Heat-bath dynamics of the paths of a 3-state Markov chain

A doubly infinite sequence of the letters a, b, c is a stationary Markov chain, whose transition matrix is [[1,2,2], [3,1,1], [2,3,0]]/5. At rate 1 each site is redrawn given all the others. Bound the generator's gap Δ in equilibrium.

All bounds are rounded outwards (lower ones down, upper ones up). The percentage width comes from the printed bounds, as does the percentage after “at least”, which is rounded down.

Minus the generator is H = Σhᵢ, with projectors hᵢ = 1 − (conditional average over site i). In each context, with a dot for that site, the odds of a:b:c are
1:6:4 in a·a
1:1:3 in a·b
1:1:0 in a·c
3:3:2 in b·a
6:1:3 in b·b
6:1:0 in b·c
2:9:0 in c·a
4:3:0 in c·b c·c
The moves connect all fillings of 2 or more sites, so only constants are invariant.

Path coupling gives Δ ≥ κ if a one-site difference between two copies always heals faster, by κ, than it spreads. The same update rule extends to forbidden configurations, so the copies may pass through those. The difference heals at rate 1, and spreads at the total variation by which it shifts a neighbour's law. When the site beyond is a, b, c, that is:
difference | left | right | worst total
a/b | 19/55, 11/40, 30/77 | 25/88, 2/5, 5/14 | 304/385
a/c | 9/22, 27/56, 30/77 | 4/11, 3/5, 1/14 | 303/280
b/c | 3/5, 3/10, 0 | 39/88, 23/70, 2/7 | 459/440
So κ = 1 − 303/280 = −23/280, which fails.

On 2 free sites (in parentheses) between fixed ones, the slowest blocks of H are
a(aa,ab,ac,ba,bb,bc,ca,cb)b: [[1316,−154,−462,−420,0,0,−280,0], [−154,1232,−462,0,−154,0,0,−462], [−154,−154,693,0,0,−385,0,0], [−70,0,0,658,−77,−231,−280,0], [0,−154,0,−462,1309,−231,0,−462], [0,0,−385,−462,−77,924,0,0], [−70,0,0,−420,0,0,820,−330], [0,−154,0,0,−154,0,−440,748]]/770, characteristic polynomial x(x − 2)³(7700x⁴ − 30800x³ + 43733x² − 25866x + 5368), eigenvalues 0, 0.500, 0.735, 1.26, 1.50, …
b(aa,ab,ac,ba,bb,bc,ca,cb)b: [[399,−56,−168,−105,0,0,−70,0], [−56,336,−168,0,−28,0,0,−84], [−56,−56,152,0,0,−40,0,0], [−105,0,0,287,−28,−84,−70,0], [0,−168,0,−168,504,−84,0,−84], [0,0,−240,−168,−28,436,0,0], [−105,0,0,−105,0,0,330,−120], [0,−168,0,0,−28,0,−160,356]]/280, eigenvalues 0, 0.543, 0.778, 1.22, 1.46, …

A short certificate, checked exactly, is M = {h₁,h₂} + ΣᵢΣ_P aᵢ(P) Pᵢ ≥ 0, where h = ΣP, with one projector P for each context:
context | a₁, a₂ | 1 − Σa
a·a | 0.49, 0.41 | 0.1
a·b | 0.46, 0.44 | 0.1
a·c, c·c | 0.4, 0.5 | 0.1
b·a | 0.48, 0.42 | 0.1
b·b | 0.28, 0.62 | 0.1
b·c | 0.73, 0.17 | 0.1
c·a | 0.42, 0.48 | 0.1
c·b | 0.58, 0.32 | 0.1
The anticommutators have total weight 1 at distance 1, as in H², and farther terms commute and have products ≥ 0. So the translates of M add up to at most H² − 0.1H, and Δ ≥ 0.1.

The transfer matrix on a, b, c is [[1,2,2], [3,1,1], [2,3,0]]/5. From (x − 1)(25x² + 15x + 3) = 0 its top eigenvalue is 1, with left vector (17, 16, 10) and right (1, 1, 1). So P(aa) = 17/215, P(ab) = 34/215, P(ac) = 34/215, P(ba) = 48/215, P(bb) = 16/215, P(bc) = 16/215, P(ca) = 4/43, P(cb) = 6/43.

Upper bounds. A test function Σₓe^(ikx)uₓ gives Δ ≤ f/S, its Dirichlet form over its variance, per site. Below, [w] is 1 where the string w occurs and 0 elsewhere. For u = [a] − [c] at k = π, f sums probability × rate × |change|² over one direction of each move that contributes: a(b→a)a 102/1075 × 1/11 × 1; a(b→a)b 34/1075 × 1/5 × 1; a(b→a)c 34/1075 × 1/2 × 1; a(c→a)a 68/1075 × 1/11 × 4; a(c→a)b 102/1075 × 1/5 × 4; a(c→b)a 68/1075 × 6/11 × 1; a(c→b)b 102/1075 × 1/5 × 1; b(b→a)a 48/1075 × 3/8 × 1; b(b→a)b 16/1075 × 3/5 × 1; b(b→a)c 16/1075 × 6/7 × 1; b(c→a)a 32/1075 × 3/8 × 4; b(c→a)b 48/1075 × 3/5 × 4; b(c→b)a 32/1075 × 3/8 × 1; b(c→b)b 48/1075 × 1/10 × 1; c(b→a)a 18/215 × 2/11 × 1; c(b→a)b 6/215 × 4/7 × 1; c(b→a)c 6/215 × 4/7 × 1. S is the Fourier sum of the covariances at all distances, and both come from unrounded values. The best few distinct bounds from each length of string, with k the best multiple of π/2 or π/3 for each u:
u | mean | covariance at distance 0, 1, … | k | S | f | Δ ≤
[a] | 17/43 | 442/1849, −714/9245, 816/46225 | π | 238/559 | 0.179 | 0.421
[c] | 10/43 | 330/1849, −100/1849, 102/9245 | π | 170/559 | 0.1318 | 0.434
[a] − [b] | 1/43 | 1418/1849, −2112/9245, 0.0450 | π | 722/559 | 1412/2365 | 0.463
[a] − [c] | 7/43 | 1112/1849, −1836/9245, 0.0470 | π | 608/559 | 0.436 | 0.401
[ac] | 34/215 | 0.133, −0.0250, 68/231125 | π | 0.173 | 0.123 | 0.711
[ba] | 48/215 | 0.173, −0.0498, 0.00374 | π | 0.2645 | 0.1961 | 0.742
[acb] | 102/1075 | 0.0859, −0.00900, −0.00900 | 2π/3 | 0.114 | 0.103 | 0.904
[cba] | 18/215 | 0.0767, −324/46225, −324/46225 | 2π/3 | 0.102 | 0.0914 | 0.897
Optimizing u on 2, 3, 4, 5, 6 sites (5, 14, 38, 104, 284 parameters, 0.8 s) gives Δ ≤ 0.362, 0.3526, 0.3520, 0.3519, 0.3519 at k = 5π/6.

Lower bounds. Let εₘ be the least nonzero level of m consecutive terms with the worst fixed boundary. Terms more than 1 apart commute, so their products are ≥ 0, and ‖h‖ ≤ 1. Squaring the block and adding its translates, as Knabe did, then gives Δ ≥ (mεₘ − 1)/(m − 1). Gosset and Mozgunov's weights j(m + 1 − j) on the terms give (35/32)(ε₅ − 1/7) at m = 5. More flexibly, a semidefinite program makes Σᵢⱼhᵢhⱼ/(m − |i − j|) − γΣhᵢ/m + Y⊗1 − 1⊗Y ≥ 0 on the block, where Y acts on the excited states of m − 1 terms, within each class of strings that they connect. Over all translates Y cancels and only distant products are missing, so H² ≥ γH and Δ ≥ γ.
m | largest matrix | εₘ ≥ | that boundary | Knabe | Gosset–Mozgunov | unknowns in Y | γ | seconds
2 | 8 | 0.4996 | a…b | none | none | 17 | 0.180 | 0.05
3 | 22 | 0.4245 | c…b | 0.136 | 0.172 | 178 | 0.325 | 0.1
4 | 60 | 0.4008 | c…b | 0.201 | 0.239 | 1470 | 0.3472 | 2
5 | 164 | 0.3870 | c…a | 0.233 | 0.267 | – | not run | 0.05

What mattered at m = 4. Each version of that inequality is limited by a worst block state (uncertified), whose products at distance 0, 1, … add up to about the best γ, in units of its energy. With Y = 0 it has 11, 29, 40, 20% of its energy on successive terms, whereas Y forces equal shares.
version | % of its energy in the leading contexts | products by distance | γ
Y = 0 | b·b: 26, a·b: 23, b·a: 13, a·a: 13, the rest: 25 | 1.000, −0.810, 0.020, 0.001 | 0.211
no products beyond distance 1 | a·b: 27, b·b: 22, a·a: 22, b·a: 16, the rest: 13 | 1.000, −0.743 | 0.256
full | a·b: 23, b·b: 20, a·a: 19, b·a: 16, the rest: 22 | 1.000, −0.679, 0.025, 0.001 | 0.3472

So 0.3472 ≤ Δ ≤ 0.3519, a width of 1.3% of the upper bound. The level ε₅ exceeds Δ by at least 9.9%.